Effective mass along ∇z from the ground state's density, in a body-centred orthorhombic lattice with space group Immm

In the infinite continuum, H = −∇² + (∇²√ρ)/√ρ has ground state √ρ, where

ρ = 1 + 0.4 C₁ + 0.4 C₂
C₁ = cos x cos y
C₂ = cos y cos z

The coordinates are the phases of the reciprocal basis vectors, in which ∇² = ∂x² + 0.75∂y² + 1.25∂z². For small k along ∇z the lowest band is φ|k|². Bound φ = m/m*, which is also a mean-field condensate's superfluid fraction at this density.

Bounds are rounded outwards (lower ones down, upper ones up). Percentages come from the printed numbers.

For periodic u, the state √ρ exp(iκ(z + u)) has energy κ²J, where J = ⟨ρ|∇(z + u)|²⟩ is a mean over the cell. The best u is exact to order κ², so φ = min J/1.25. Term by term, 0.2 ≤ ρ ≤ 1.8, so φ ≥ 0.2. By Cauchy–Schwarz, any conserved current also gives a lower bound. A uniform one gives φ ≥ 1/⟨1/ρ⟩ ≥ 0.89, and straight streamlines (Leggett) the mean of each line's harmonic mean, φ ≥ 0.95. At fixed z, ρ averages to 1, so no u(z) improves on φ ≤ 1.

Any u has a residual r = ∇·ρ∇(z + u), and correcting it would lower J by exactly ⟨r (−∇·ρ∇)⁻¹ r⟩. Replacing ρ there by its extremes puts the minimum between J − R/0.2 and J − R/1.8, where R = ⟨r (−∇²)⁻¹ r⟩. These five waves are needed, with −∇²f = tf:

wave | t | mean square
f₁ = cos y sin z | 2 | 1/4
f₂ = cos x sin z | 2.25 | 1/4
f₃ = sin 2z | 5 | 1/2
f₄ = cos x cos 2y sin z | 5.25 | 1/8
f₅ = cos 2y sin 2z | 8 | 1/4

∇z·∇C₁ = 0 and ∇z·∇C₂ = −1.25 f₁. So u = 0 has r = −0.5 f₁ and R = 0.5²×(1/4)/2 ≈ 0.03125, giving 0.875 ≤ φ ≤ 0.987, which gains nothing from below. Next vary u in f₁.

−∇·(C₁∇f₁) = (5/8) f₂ + (11/8) f₄
−∇·(C₂∇f₁) = (5/8) f₃ + f₅

With coefficient c₁, J = 1.25 + 0.25 c₁ + 0.5 c₁². Near its minimum, u = −0.25 f₁ has J ≈ 1.21875 and
r = 0.0625 f₂ + 0.0625 f₃ + 0.1375 f₄ + 0.1 f₅.
Then R ≈ 0.00159 (28% from f₄, 27% from f₂, 25% from f₃ and the rest from f₅), so 0.9686 ≤ φ ≤ 0.9743. The best u has the symmetry of ∇z·∇ρ, and all such waves up to a cutoff give:

symmetrized waves in u | J/1.25 ≤ | φ ≥ | φ ≤ | width/(1 − φ) | time
1 with t ≤ 2 | 0.9751 | 0.9686 | 0.9743 | 21% | 0.8 ms
3 with t ≤ 5 | 0.9744 | 0.9708 | 0.9740 | 12% | 0.6 ms
8 with t ≤ 8 | 0.97353 | 0.97323 | 0.97350 | 1.0% | 0.7 ms
18 with t ≤ 14.75 | 0.973462 | 0.973392 | 0.973454 | 0.23% | 0.9 ms
40 with t ≤ 24.75 | 0.9734402 | 0.9734352 | 0.9734396 | 0.017% | 1 ms
88 with t ≤ 46 | 0.97343852 | 0.97343822 | 0.97343849 | 0.0010% | 2 ms

So 1.02728627 ≤ m*/m ≤ 1.02728656. Second order in ρ − 1 gives 1 − 0.03125/1.25, which is provably too high, by about 5.9% of 1 − φ. Along ∇x, φ lies in [0.9758, 0.9759], so that direction is lighter. Along ∇y, φ lies in [0.9657, 0.9658], so that direction is heavier.

Changing the modulation gives:

ρ | second order | certified φ
1 + 0.2 C₁ + 0.2 C₂ | 0.9938 | [0.9936, 0.9937]
1 + 0.4 C₂ | 0.9750 | [0.9744, 0.9745]
1 + 0.4 C₁ | 1 | 1